Entropy of the six-colouring problem on the body-centred cubic lattice

The infinite body-centred cubic lattice has a site at each integer (x,y,z). Bonds join sites that differ by (1,0,0), (0,1,0), (0,0,1) or (1,1,1). Each site has one of the colours a, b, c, d, e, f, and δᵢⱼ is 1 for equal colours and 0 otherwise. The Boltzmann weight has a factor (1 − δᵢⱼ) for each bond. Z sums these weights on a box of N sites with free boundaries. Bound p = lim (ln Z)/N, the entropy per site.

Bounds are rounded outwards (lower ones down, upper ones up), and the gaps between them come from the printed numbers.

Label sublattices by x + y + z mod 2, and give the states a, b, c, d, e, f independent probabilities (0, 1/3, 1/3, 0, 0, 1/3) on sublattice 0; (1/3, 0, 0, 1/3, 1/3, 0) on sublattice 1, which breaks no exclusion. No state has an entropy above p, so p ≥ 1.0986.

Order the sites by z, then y, then x, and write the weight as a product of one factor W per site, which depends on that site and on a few earlier ones, its shield. Summing over the last site turns its W into a number R(shield), and so on backwards, so each site multiplies Z by between min R and max R. Moving a positive factor from some sites in one W to their translates in another leaves p unchanged, and can make R more even. Site 0 is the origin, and its shield is the first k of 1, 2, … = (−1,0,0), (0,−1,0), (0,0,−1), (−1,−1,−1), (1,−1,0), (0,1,−1), (1,0,−1), (−1,−1,0), (−1,0,−1), (0,−1,−1). Shield states are listed up to permuting the colours. States that break an exclusion within the shield cannot occur, and are left out.

With nothing moved, only the sites that interact with site 0 matter.
W = (1 − δ₀₁)(1 − δ₀₂)(1 − δ₀₃)(1 − δ₀₄), so R(aaaa) = 5, R(aabc) = R(abac) = R(abbc) = R(abca) = R(abcb) = R(abcc) = 3, R(abcd) = 2, and otherwise R = 4.
Hence 2 ≤ e^p ≤ 5, and 0.693 ≤ p ≤ 1.610.

At k = 5, move factors from 1,2 to 0,5.
With the exclusion already obeyed on 2–5, W = (1 − δ₀₁)(1 − δ₀₂)(1 − δ₀₃)(1 − δ₀₄) · (5/4)^(δ₀₅ − δ₁₂). The 37 sums run from R(abcda) = 2 to R(abaac) = 5/4 + 3 = 17/4.
Hence 2 ≤ e^p ≤ 17/4, and 0.693 ≤ p ≤ 1.447.

Next, arbitrary moved factors are optimized for each side separately, the lower one by a local search. The upper bound is then the Markov entropy decomposition, which replaces the entropy per site by that of a site given its shield. Gaps are relative to Δ ≈ 1.17, the midpoint of the best bounds.
k | shield states | p ≥ | p ≤ | gap/Δ | time
4 | 15 | 0.693 | 1.610 | 78% | 0.05 s
5 | 37 | 0.693 | 1.444 | 64% | 0.05 s
6 | 114 | 0.693 | 1.444 | 64% | 0.06 s
7 | 408 | 0.693 | 1.326 | 54% | 0.09 s
8 | 1,057 | 0.693 | 1.326 | 54% | 0.2 s
9 | 3,192 | 0.693 | 1.326 | 54% | 0.6 s
10 | 10,465 | 0.693 | 1.251 | 48% | 3 s

The local search found no better lower bound with the larger shields, to the digits shown. No lower bound in the table beats the product state's, so the result is 1.0986 ≤ p ≤ 1.251. The Bethe approximation, 1.1479, is not excluded by the bounds. At k = 7, the upper bound is 1.610 with nothing moved, no better with one-site factors, 1.359 with pairs and 1.326 with triples, as with all factors.